Lowest level of a dodecomino with free and hard walls

· · · · A B
C D E F G ·
H I · · · ·
J · · · · ·
K L · · · ·

In the union of these 12 unit squares, a particle has the energy ∫|∇ψ|² + ∮αψ², so that ∂ψ/∂n + αψ = 0 on the boundary. Here α = ∞ (hard, ψ = 0) along the right of L, the top of AB and the bottom of B; and α = 0 (free, or Neumann) on every other wall. Bound the lowest eigenvalue λ, in the continuum. Which shared edges matter most to the lower bound?

Bounds are rounded outwards (lower ones down, upper ones up). Gaps and losses come from the printed bounds.

Along a straight run of squares, the energy per unit probability is at least the lowest level of an interval with the same length and end coefficients.

direction | runs | length | α at the ends | level ≥
along x | AB, HI | 2 | 0, 0 | 0
along x | CDEFG | 5 | 0, 0 | 0
along x | J | 1 | 0, 0 | 0
along x | KL | 2 | 0, ∞ | 0.6168
along y | AG | 2 | 0, ∞ | 0.6168
along y | B | 1 | ∞, ∞ | 9.8696
along y | CHJK | 4 | 0, 0 | 0
along y | DI | 2 | 0, 0 | 0
along y | E, F, L | 1 | 0, 0 | 0

No square's two runs are cheaper than C's, so slicing gives only λ ≥ 0.

From above, try a piecewise bilinear ψ with these corner values:

 ·  ·  ·  ·  0  0  0
20 19 17 12  5  0  0
19 19 17 12  7  4  ·
16 17 19  ·  ·  ·  ·
12  9  0  ·  ·  ·  ·
10  7  0  ·  ·  ·  ·

Summed over A to L, ∫|∇ψ|² = (100 + 0 + 4 + 24 + 150 + 226 + 154 + 40 + 16 + 238 + 78 + 394)/6 = 712/3 and ∫ψ² = (100 + 0 + 13342 + 11676 + 7644 + 3028 + 652 + 11362 + 11668 + 6676 + 3288 + 772)/36 = 17552/9. So λ ≤ 267/2194 ≤ 0.1217.

Hersch's method gives each shared edge its own number p, and adds p∫ψ² over that edge to the energy on one side and −p∫ψ² on the other, which changes nothing in total. Each square then separates into intervals with these Robin coefficients at their ends (α at walls), and λ is at least the lowest square's level. The table gives each interval's two coefficients and its ground state, with rounded constants and coordinates measured within the square, and adds up the exact levels, each rounded down.

square | x ends: ground state | y ends: ground state | level ≥
A | (0, 3.113): cos(1.20x) | (−1.413, ∞): sinh(1.16(1−y)) | 1.4453 − 1.3462 = 0.0991
B | (−3.113, 0): cosh(3.13(1−x)) | (∞, ∞): sin(πy) | −9.7659 + 9.8696 = 0.1037
C | (0, 0.036): cos(0.189x) | (0.065, 0): cos(0.252(1−y)) | 0.0355 + 0.0636 = 0.0991
D | (−0.036, 0.172): cos(0.352x + 0.10) | (−0.025, 0): cosh(0.159(1−y)) | 0.1241 − 0.0253 = 0.0988
E | (−0.172, 0.333): cos(0.314x + 0.50) | (0, 0): 1 | 0.0984
F | (−0.333, 0.664): sin(0.314(1−x) + 0.44) | (0, 0): 1 | 0.0989
G | (−0.664, 0): cosh(0.917(1−x)) | (0, 1.413): cos(0.969y) | −0.8404 + 0.9398 = 0.0994
H | (0, −0.076): cosh(0.279x) | (0.272, −0.065): cos(0.421y − 0.57) | −0.0780 + 0.1769 = 0.0989
I | (0.076, 0): cos(0.272(1−x)) | (0, 0.025): cos(0.157y) | 0.0741 + 0.0247 = 0.0988
J | (0, 0): 1 | (0.52, −0.272): sin(0.314y + 0.54) | 0.0983
K | (0, 0.967): cos(0.850x) | (0, −0.52): cosh(0.790y) | 0.7221 − 0.6239 = 0.0982
L | (−0.967, ∞): sin(0.314(1−x)) | (0, 0): 1 | 0.0983

Hence λ ≥ 0.0982, set by K. Subdividing tightens this. Each row below uses the optimal p on its grid for the lower bound, and Rayleigh–Ritz with piecewise biquadratic functions for the upper one. Graded parts grow as 1:3:5:… from both ends.

parts per side | numbers p | functions | lower | upper | gap/upper | time
1 | 12 | 62 | 0.0988 | 0.1107 | 11% | 7 ms
2 equal | 72 | 222 | 0.1020 | 0.1089 | 6.3% | 20 ms
4 graded | 336 | 830 | 0.1048 | 0.1076 | 2.6% | 40 ms
8 graded | 1440 | 3198 | 0.1061 | 0.1072 | 1.0% | 0.1 s
16 graded | 5952 | 12542 | 0.10659 | 0.10700 | 0.38% | 0.6 s

The undivided squares give 0.0988 with optimal p. Here one edge at a time is held at p = 0, a plain Neumann cut, and the others are re-optimized.

edge | size of its best p | λ ≥ | loss
K–L | 0.97 | 0.0344 | 0.0644
A–G | 1.41 | 0.0347 | 0.0641
J–K | 0.52 | 0.0415 | 0.0573
F–G | 0.66 | 0.0421 | 0.0567
H–J | 0.27 | 0.0508 | 0.0480
E–F | 0.33 | 0.0515 | 0.0473
D–E | 0.17 | 0.0640 | 0.0348
A–B | 3.11 | 0.0932 | 0.0056
H–I | 0.08 | 0.0965 | 0.0023
C–H | 0.07 | 0.0968 | 0.0020
C–D | 0.04 | 0.0982 | 0.0006
D–I | 0.03 | 0.0985 | 0.0003

The largest p, 3.11 at A–B, isn't the most needed: its two squares hold 0.2% of the best trial state, and those of K–L hold 5.2%.